Cluster expansion of a lattice gas on the sawtooth chain: how to share the energy among clusters

The infinite sawtooth chain has sites (0,0) of type A and (1,1) of type B, repeated with period (2,0), with metric R² = x² + y². Each site has an occupation n = 0 or 1, and H = Σ V nᵢnⱼ + Σ W nᵢnⱼnₖ − Σ μ nᵢ, counting each pair once, with couplings labelled by symmetry class. W₁ acts on every image of the right triangle (0,0), (2,0), (1,1) (1/2 per site). W₂ acts on every image of the right triangle (0,0), (−1,1), (1,1) (1/2 per site).

class | R² | example | pairs per site
1 | 2 | (0,0) to (1,1), A–B | 1
2 | 4 | (0,0) to (2,0), A–A | 1/2

Bound the ground-state energy per site, E₀, for (V₁, V₂, W₁, W₂, μ) = (3, 1, 1, 1, 5), (8, 6, −3, −2, 15) and (4, −1, 2, 2, 10).

With spatial averages θ = ⟨n⟩, P = ⟨nᵢnⱼ⟩ and T = ⟨nᵢnⱼnₖ⟩, the energy per site is E = V₁P₁ + (1/2)V₂P₂ + (1/2)W₁T₁ + (1/2)W₂T₂ − (1/2)μθ_A − (1/2)μθ_B. If a cluster's energy ε averages to E over its symmetry images, then E₀ ≥ min ε. Equal shares divide each coefficient by the number of such terms in the cluster. Optimized shares, from a linear program, move weight between terms that are congruent under the lattice's symmetries. Consistent marginals also allow differences of congruent products that are not in H, which average to zero too. Every bound is checked exactly on all states. The clusters need not be nested, and a site's letter also stands for its value.

sites | cluster | terms in θ_A, θ_B, P₁, P₂, T₁, T₂ | states up to symmetry
5 | a (−2,0), b (0,0), c (2,0), d (−1,1), e (1,1) | 3, 2, 4, 2, 2, 1 | 20
7 | a (−2,0), b (0,0), c (2,0), d (4,0), e (−1,1), f (1,1), g (3,1) | 4, 3, 6, 3, 3, 2 | 72
9 | a (−4,0), b (−2,0), c (0,0), d (2,0), e (4,0), f (−3,1), g (−1,1), k (1,1), l (3,1) | 5, 4, 8, 4, 4, 3 | 272
11 | a (−4,0), b (−2,0), c (0,0), d (2,0), e (4,0), f (−5,1), g (−3,1), k (−1,1), l (1,1), m (3,1), o (5,1) | 5, 6, 10, 4, 4, 5 | 1056

The 5-site cluster can be checked by hand. The table below lists its states up to symmetry, with their sums of the terms in θ_A, θ_B, P₁, P₂, T₁, T₂, and their energies.
For (3, 1, 1, 1, 5), equal shares for (θ_A, θ_B, P₁, P₂, T₁, T₂) are (−5/6, −5/4, 3/4, 1/4, 1/4, 1/2), which gives ε₁ ≥ −8/3. Adding (1/12)(ad + ce) − (1/12)(bd + be), which averages to 0, gives ε₁′ ≥ −5/2.
For (8, 6, −3, −2, 15), equal shares are (−5/2, −15/4, 2, 3/2, −3/4, −1), which gives ε₂ ≥ −17/2. Adding (3/8)(ad + ce) − (3/8)(bd + be), which averages to 0, gives ε₂′ ≥ −31/4.
For (4, −1, 2, 2, 10), equal shares are (−5/3, −5/2, 1, −1/4, 1/2, 1), which gives ε₃ ≥ −19/3. Adding (5/12)(ad + ce) − (5/12)(bd + be), which averages to 0, gives ε₃′ ≥ −11/2.

abcde | sums of its terms | 12ε₁ | 12ε₁′ | 4ε₂ | 8ε₂′ | 12ε₃ | 12ε₃′
00000 | 0, 0, 0, 0, 0, 0 | 0 | 0 | 0 | 0 | 0 | 0
00001 | 0, 1, 0, 0, 0, 0 | −15 | −15 | −15 | −30 | −30 | −30
00011 | 0, 2, 0, 0, 0, 0 | −30 | −30 | −30 | −60 | −60 | −60
00100 | 1, 0, 0, 0, 0, 0 | −10 | −10 | −10 | −20 | −20 | −20
00101 | 1, 1, 1, 0, 0, 0 | −16 | −15 | −17 | −31 | −38 | −33
00110 | 1, 1, 0, 0, 0, 0 | −25 | −25 | −25 | −50 | −50 | −50
00111 | 1, 2, 1, 0, 0, 0 | −31 | −30 | −32 | −61 | −68 | −63
01000 | 1, 0, 0, 0, 0, 0 | −10 | −10 | −10 | −20 | −20 | −20
01001 | 1, 1, 1, 0, 0, 0 | −16 | −17 | −17 | −37 | −38 | −43
01011 | 1, 2, 2, 0, 0, 1 | −16 | −18 | −28 | −62 | −44 | −54
01100 | 2, 0, 0, 1, 0, 0 | −17 | −17 | −14 | −28 | −43 | −43
01101 | 2, 1, 2, 1, 1, 0 | −11 | −11 | −16 | −32 | −43 | −43
01110 | 2, 1, 1, 1, 0, 0 | −23 | −24 | −21 | −45 | −61 | −66
01111 | 2, 2, 3, 1, 1, 1 | −11 | −12 | −27 | −57 | −49 | −54
10100 | 2, 0, 0, 0, 0, 0 | −20 | −20 | −20 | −40 | −40 | −40
10101 | 2, 1, 1, 0, 0, 0 | −26 | −25 | −27 | −51 | −58 | −53
10111 | 2, 2, 2, 0, 0, 0 | −32 | −30 | −34 | −62 | −76 | −66
11100 | 3, 0, 0, 2, 0, 0 | −24 | −24 | −18 | −36 | −66 | −66
11101 | 3, 1, 2, 2, 1, 0 | −18 | −18 | −20 | −40 | −66 | −66
11111 | 3, 2, 4, 2, 2, 1 | −6 | −6 | −26 | −52 | −54 | −54

For (3, 1, 1, 1, 5), take vacancies on type A and particles on type B. Its moments (θ_A, θ_B, P₁, P₂, T₁, T₂) are (0, 1, 0, 0, 0, 0), so E₀ ≤ −5/2. The table gives a lowest state of each cluster under equal shares, and its lower bounds. Gaps, in brackets, are relative to the ordering energy (a uniformly random configuration’s energy minus this one’s), −3/2 + 5/2 = 1. Consistent marginals gain nothing over optimized shares on these clusters. An entry “same” repeats the bound to its left.

sites | lowest state | equal | optimized
5 | 10111 | −8/3 (17%) | −5/2
7 | 1001111 | −11/4 (25%) | −5/2
9 | 100011111 | −11/4 (25%) | −5/2
11 | 00000111111 | −5/2 | same

So E₀ = −5/2. On 5 sites equal shares pick 10111, which, averaged over the cluster's symmetries, gives ⟨bd⟩ = 0 but ⟨ad⟩ = 1, although these are congruent.

For (8, 6, −3, −2, 15), take vacancies only where x ≡ 0 mod 4 (4-site cell). Its moments are (1/2, 1, 1/2, 0, 0, 1/2), so E₀ ≤ −31/4. Gaps, in brackets, are relative to the ordering energy, −81/16 + 31/4 = 43/16. Consistent marginals gain nothing over optimized shares on these clusters.

sites | lowest state | equal | optimized
5 | 10111 | −17/2 (28%) | −31/4
7 | 1001111 | −103/12 (31%) | −31/4
9 | 100011111 | −17/2 (28%) | −31/4
11 | 10101111111 | −39/5 (1.9%) | −31/4

So E₀ = −31/4.

For (4, −1, 2, 2, 10), take particles on type A and vacancies on type B. Its moments are (1, 0, 0, 1, 0, 0), so E₀ ≤ −11/2. Gaps, in brackets, are relative to the ordering energy, −31/8 + 11/2 = 13/8. Consistent marginals gain nothing over optimized shares on these clusters.

sites | lowest state | equal | optimized
5 | 10111 | −19/3 (51%) | −11/2
7 | 1001111 | −37/6 (41%) | −11/2
9 | 100011111 | −6 (31%) | −11/2
11 | 11111100001 | −191/30 (53%) | −11/2

So E₀ = −11/2.

The linear programs for the two largest clusters took 0.1 s on 9 sites and 0.7 s on 11 sites.